Ising model on the close-packed bilayer, with J₁, J₁′, J₃, W and h

The infinite close-packed bilayer consists of the integer points (x, y, z) with z = 0 or 1 and x − y ≡ z mod 3, with metric R² = x² + xy + y² + 2z². Each site has a spin σ = ±1, and H = Σ J σᵢσⱼ + Σ W σᵢσⱼσₖ − Σ h σᵢ, counting each pair once, with couplings labelled by symmetry class. W acts on every image of the equilateral triangle (0,0,0), (1,1,0), (−1,2,0) (1 per site).

class | R² | example | pairs per site
1 | 3 | (0,0,0) to (1,1,0), Δz = 0 | 3
1′ | 3 | (0,0,0) to (1,0,1), Δz = ±1 | 3/2
3 | 9 | (0,0,0) to (3,0,0), Δz = 0 | 3

Bound the ground-state energy per site, E₀, for (J₁, J₁′, J₃, W, h) = (5, −3, 3, 2, 25), (4, 1, 1, −2, 17) and (4, −3, 1, 1, 9).

With spatial averages M = ⟨σ⟩, C = ⟨σᵢσⱼ⟩ and T = ⟨σᵢσⱼσₖ⟩, the energy per site is E = 3J₁C₁ + (3/2)J₁′C₁′ + 3J₃C₃ + WT − hM. An inequality that holds in every state of a small cluster can be averaged over all the cluster's symmetry images. That makes it a linear constraint on these moments in any configuration, periodic or not. Below, a, b, c, … are the values on a cluster's sites, in order, and brackets give the classes of their pairs. Each step adds a constraint that the last optimum violates, and minimizes E again. The steps were picked from a wider search, with the final certificate known.

For (5, −3, 3, 2, 25), E = −25M + 15C₁ − (9/2)C₁′ + 9C₃ + 2T. Term by term, E ≥ −111/2 at the moments (M, C₁, C₁′, C₃, T) = (1, −1, 1, −1, −1).
On the pair a (0,0,0), b (1,1,0) [in class 1], L₁ = ⟨(1−a)(1−b)⟩ = 1 − 2M + C₁ ≥ 0. It was −2 at the last optimum; now linear programming gives E ≥ −61/2 at (0, −1, 1, −1, −1).
On the equilateral triangle a (0,0,0), b (3,0,0), c (0,3,0) [all pairs in class 3], ⟨(a+b+c)²⟩ = 3 + 6C₃ ≥ 1, as the sum is odd, so L₂ = 1 + 3C₃ ≥ 0. It was −2; now E ≥ −49/2 at (0, −1, 1, −1/3, −1).
On (0,0,0), (1,1,0), (1,0,1) [ab in class 1; ac, bc in 1′], (a+b−c)² ≥ 1 gives L₃ = 1 + C₁ − 2C₁′ ≥ 0. It was −2; now E ≥ −20 at (0, −1, 0, −1/3, −1).
On (0,0,0), (1,1,0), (−1,2,0) [all pairs in class 1], (a+b+c)² ≥ 1 gives L₄ = 1 + 3C₁ ≥ 0. It was −2; now E ≥ −119/6 at (1/3, −1/3, 1/3, −1/3, −1).
On the centred triangle a (0,0,0), b (3,0,0), c (1,1,0), d (0,3,0) [ac, bc, cd in 1; ab, ad, bd in 3], ⟨(a+b+c+d−1)²⟩ = 5 − 8M + 6C₁ + 6C₃ ≥ 1, so L₅ = 2 − 4M + 3C₁ + 3C₃ ≥ 0. It was −4/3; now E ≥ −39/2 at (1, 1, 1, −1/3, −1).
On (0,0,0), (3,0,0) [in class 3], L₆ = ⟨(1−a)(1−b)⟩ = 1 − 2M + C₃ ≥ 0. It was −4/3; now E ≥ −67/4 at (1/2, 0, 1/2, 0, −1).
On (0,0,0), (1,1,0), (−1,2,0), add these lines, whose means follow the arrows:
  −(a + b + c) → −3M
  −(ab + ac + bc) → −3C₁
  3abc → 3T
Over 2³ states the least sum is −3, so L₇ = 1 − M − C₁ + T ≥ 0. It was −1/2; now E ≥ −95/6 at (1/3, −1/3, 1/3, 1/9, −1).
On the regular tetrahedron a (2,−1,0), b (0,0,0), c (1,1,0), d (1,0,1) [ab, ac, bc in 1; ad, bd, cd in 1′], ⟨(a+b+c−d−1)²⟩ = 5 − 4M + 6C₁ − 6C₁′ ≥ 1, so L₈ = 2 − 2M + 3C₁ − 3C₁′ ≥ 0. It was −2/3; now E ≥ −15 at (1/2, 0, 1/3, 0, −1/2).
The certificate is E + 15 = (31/8)L₁ + (23/8)L₅ + (3/8)L₆ + 2L₇ + (3/2)L₈, in which no term is negative. From above, a search of periodic cells suggests σ = −1 only at (0,0,0), (1,3,1), with periods (2,2,0), (−2,4,0) (8-site cell). Per cell 12 of 24, 4 of 12 and 12 of 24 pairs are antiparallel, which matches the optimum, so E₀ = −15.
Relative to the ordering energy (a uniformly random configuration’s energy minus this one’s), 15, the gap went 270%, 103%, 63%, 33%, 32%, 30%, 12%, 5.6%, 0, and dropping one constraint reopens it to 34% (L₁), 26% (L₅), 3.3% (L₆), 6.7% (L₇) or 5.6% (L₈). For general couplings the multipliers are (6J₁ + 6J₁′ − 18J₃ − W + 3h)/8 on L₁, (6J₁ + 2J₁′ + 6J₃ + 3W − h)/8 on L₅, (6J₃ + 3h − 18J₁ − 6J₁′ − 9W)/8 on L₆, W on L₇ and −J₁′/2 on L₈. Varying h alone, the proof holds for 24 ≤ h ≤ 48. Above 48 the structure is beaten by σ = +1 everywhere, with moments (1, 1, 1, 1, 1).

For (4, 1, 1, −2, 17), E = −17M + 12C₁ + (3/2)C₁′ + 3C₃ − 2T. With L₁ to L₈, E ≥ −77/6 at (1/3, −1/3, −1, 1/9, 1).
On the sites of L₃, (a+b+c)² ≥ 1 gives L₉ = 1 + C₁ + 2C₁′ ≥ 0. It was −4/3; now E ≥ −71/6 at (1/3, −1/3, −1/3, 1/9, 1).
On (0,0,0), (1,1,0), (−1,2,0) [all pairs in class 1; abc in T], L₁₀ = ⟨(1−a)(1−b)(1−c)⟩ = 1 − 3M + 3C₁ − T ≥ 0. It was −2; now E ≥ −33/4 at (1/2, 0, −1/2, 0, −1/2).
On the sites of L₈, ⟨(a+b+c+d−1)²⟩ = 5 − 8M + 6C₁ + 6C₁′ ≥ 1, so L₁₁ = 2 − 4M + 3C₁ + 3C₁′ ≥ 0. It was −3/2; now E ≥ −15/2 at (1/2, 0, 0, 0, −1/2).
The certificate is E + 15/2 = (3/4)L₅ + (3/4)L₆ + (9/8)L₇ + (25/8)L₁₀ + (1/2)L₁₁. Take σ = −1 only at (0,0,0), (0,2,1), with periods (2,2,0), (−2,4,0) (8-site cell). Per cell 12 of 24, 6 of 12 and 12 of 24 pairs are antiparallel, which matches the optimum, so E₀ = −15/2.
Relative to the ordering energy, 15/2, the gap went 71%, 58%, 10%, 0, and dropping one constraint reopens it to 13% (L₅), 13% (L₆), 49% (L₁₀) or 10% (L₁₁). Dropping just L₇ costs nothing. The simpler choice of σ = −1 only where x + y ≡ 0 mod 2 (4-site cell) has moments (0, −1/3, −1/3, −1/3, 0), so the certificate's nonzero terms are L₆ = 2/3 and L₇ = 4/3, and it lies (3/4)·(2/3) + (9/8)·(4/3) = 2 above the lower bound.

For (4, −3, 1, 1, 9), E = −9M + 12C₁ − (9/2)C₁′ + 3C₃ + T. With L₁ to L₁₁, E ≥ −49/6 at (1/3, −1/3, 1/9, 1/9, −1).
On the rhombus a (2,−1,0), b (0,0,0), c (3,0,0), d (1,1,0), add:
  −(a + c + d) − 2b → −5M
  2(ab + bd) + ac + ad + cd → 7C₁
  2bc → 2C₃
  acd → T
Over 2⁴ states the least sum is −3, so L₁₂ = 3 − 5M + 7C₁ + 2C₃ + T ≥ 0. It was −16/9; now E ≥ −197/30 at (1/5, −1/15, 7/15, −1/3, −13/15).
On a (2,−1,0), b (0,0,0), c (3,0,0), d (1,1,0), e (−1,2,0), f (2,2,0), g (0,3,0), k (3,−1,1), l (1,0,1), m (−1,1,1), o (2,1,1), p (0,2,1), r (1,3,1), add:
  −2(a + b + c + e + f + g + k + m + r) − 4(l + o + p) − 5d → −35M
  4(lo + lp + op) + 2(ab + ad + bd + cd + cf + de + df + dg + eg + kl + ko + lm + mp + or + pr) + ac + be + fg → 45C₁
  −2(ak + al + bl + bm + ck + co + dl + do + dp + em + ep + fo + fr + gp + gr) → −30C₁′
  2(kp + lr + mo) + ae + af + bc + bg + cg + ef → 12C₃
  acd + bde + dfg → 3T
Over 2¹³ states the least sum is −29, so L₁₃ = 29 − 35M + 45C₁ − 30C₁′ + 12C₃ + 3T ≥ 0. It was −8/5; now E ≥ −13/2 at (1/2, 0, 1/3, 0, −1/2).
The certificate is E + 13/2 = (1/4)L₅ + (13/12)L₈ + (7/8)L₁₂ + (1/24)L₁₃. Take σ = −1 only where x + y + z ≡ 0 mod 2 (4-site cell). Per cell 8 of 12, 2 of 6 and 8 of 12 pairs are antiparallel, and the moments are (0, −1/3, 1/3, −1/3, 0), so E₀ = −13/2.
Relative to the ordering energy, 13/2, the gap went 26%, 1.0%, 0, and dropping one constraint reopens it to 2.4% (L₈), 18% (L₁₂) or 1.0% (L₁₃). Dropping just L₅ costs nothing. The simpler choice of σ = +1 everywhere has moments (1, 1, 1, 1, 1), so the certificate's nonzero terms are L₅ = 4, L₁₂ = 8 and L₁₃ = 24, and it lies (1/4)·4 + (7/8)·8 + (1/24)·24 = 9 above the lower bound.

The searches whose results were kept took 1 s.